Casimir bounds for Fe₁₂ as a 12-site fragment of the square lattice

All 12 sites are Fe³⁺ (s = 5/2). H = Σ J Sᵢ·Sⱼ over 14 bonds (model values, cm⁻¹):
J = 50 on 1–2, 2–4, 5–10, 6–7, 7–8, 11–12
J = 40 on 3–4, 3–8, 4–5, 4–9, 8–9, 8–11, 9–10, 9–12
Bound E₀, the lowest of its 2.2×10⁹ energies, by splitting H into solvable pieces.

Bounds, including those in the coupled state's steps, are rounded outwards (lower ones down, upper ones up). Gaps, the slack and its shares come from the printed numbers.

If H is a sum of pieces, E₀ is at least the sum of their lowest eigenvalues. S(A) sums the spins on the sites A, so S(A)² = Σ s(s+1) + 2Σ Sᵢ·Sⱼ. Two such spins of sizes a and b, coupled to c (written a ⊗ b → c), have S(A)·S(B) = [c(c+1) − a(a+1) − b(b+1)]/2. Images are under (1 6)(2 7)(4 8)(5 11)(10 12).

Minimizing each bond, E₀ ≥ −6×50×(5/2)×(5/2 + 1) − 8×40×(5/2)×(5/2 + 1) = −5425. That would need S₄·S(2,3,5,9) = −4×8.75 = −35, below its minimum −27.5.

A star is a site with some of its neighbours. A linear program shares the couplings among stars:
  40 S₄·S(3,5,9) ≥ −40×(5/2)×(15/2 + 1) = −850; likewise S₈·S(3,9,11)
  50 S₂·S(1,4) ≥ −50×(5/2)×(5 + 1) = −750; likewise S₇·S(6,8)
  40 S₁₀·S(5,9) ≥ −40×(5/2)×(5 + 1) = −600; likewise S₁₂·S(9,11)
  10 S₅·S₁₀ ≥ −10×(5/2)×(5/2 + 1) = −87.5; likewise S₁₁·S₁₂
Pairs in several pieces get their full J: 40 + 10 = 50 on 5–10 (and pairs equivalent by symmetry). So E₀ ≥ −2×850 − 2×750 − 2×600 − 2×87.5 = −4575. Bicliques such as S(3,9)·S(4,8) gain nothing.

Any state's mean energy bounds E₀ from above. A collinear state with 2, 3, 5, 7, 9, 11 down satisfies every bond and gives −6×312.5 − 8×250 = −3875. In a coupled state Sᵢ acts as gᵢS(A) (projection theorem), with g = 1 at first. Joining A to B adds the energy K times the product S(A)·S(B), where K = Σ J gᵢgⱼ over the bonds between them:
  Align S(1,4,6) to 15/2: g = 1/3.
  Align S(3,7,9,11) to 10: g = 1/4.
  Align S(8,12) to 5: g = 1/2.
  S(3,7,9,11) with S(8,12), 10 ⊗ 5 → 5: product (30 − 110 − 30)/2 = −55, K = 4×40×(1/4)×(1/2) + 2×50×(1/4)×(1/2) = 32.5, energy −1787.5; g scales by (110 − 55)/30 = 11/6 and −5/6.
  S(1,4,6) with S₂, 15/2 ⊗ 5/2 → 5: product (30 − 63.75 − 8.75)/2 = −21.25, K = 2×50×(1/3) = 100/3, energy −2125/3; g scales by (63.75 − 21.25)/30 = 17/12 and −5/12.
  S(3,7,8,9,11,12) with S₅, 5 ⊗ 5/2 → 15/2: product (63.75 − 30 − 8.75)/2 = 12.5, K = 0, energy 0; g scales by (30 + 12.5)/63.75 = 2/3 and 1/3.
  S(1,2,4,6) with S₁₀, 5 ⊗ 5/2 → 15/2: product (63.75 − 30 − 8.75)/2 = 12.5, K = 0, energy 0; g scales by (30 + 12.5)/63.75 = 2/3 and 1/3.
  S(1,2,4,6,10) with S(3,5,7,8,9,11,12), 15/2 ⊗ 15/2 → 0: product (0 − 63.75 − 63.75)/2 = −63.75, K = 2×40×(11/36)×(17/54) + 40×(17/54)×(1/3) + 50×(11/36)×(17/54) + 50×(1/3)×(1/3) + 40×(11/36)×(1/3) = 25595/972, energy < −1678.68.
So E₀ ≤ −1787.5 − 2125/3 − 1678.68 < −4174.5, with S = 0.

method | certified E₀ | relative gap to −4360.5
14 bonds | ≥ −5425.0 | 24%
+ 40 stars | ≥ −4575.0 | 4.9%
+ 3 bicliques | ≥ −4575.0 | 4.9%
+ mixtures of S(A)², S(B)², S(A)·S(B) on pairs, ≤ 6 connected sites, stars or bicliques (0.4 s) | ≥ −4575.0 | 4.9%
SDP, ⟨O†O⟩ ≥ 0 for O linear in the spins (36 moments, <0.1 s) | ≥ −5425.1 | 24%
SDP, O quadratic (1167 moments, 2 s) | ≥ −4368.3 | 0.18%
collinear | ≤ −3875.0 | 11%
coupled | ≤ −4174.5 | 4.3%
matrix-product state (80 multiplets kept, S = 0, 2 s) | ≤ −4360.5 | 0

Uncertified ⟨Sᵢ·Sⱼ⟩, averaged over images, in the matrix-product state (coupled state in brackets): −7.92 (−6.61) on 1–2, −6.59 (−6.98) on 2–4, −6.88 (−6.50) on 3–4, −6.69 (−6.78) on 4–5, −6.49 (−6.50) on 4–9, −7.63 (−6.98) on 5–10, −6.77 (−6.68) on 9–10. The last split's slack, −4360.5 + 4575 = 214.5, divides among its pieces by how far their means in that state (from unrounded correlations) exceed their minima:
piece | mean | minimum | share with images
40 S₄·S(3,5,9) | −802.3 | −850 | 44%
50 S₂·S(1,4) | −725.5 | −750 | 23%
40 S₁₀·S(5,9) | −576 | −600 | 22%
10 S₅·S₁₀ | −76.3 | −87.5 | 10%
Rounding makes the shares total 99%.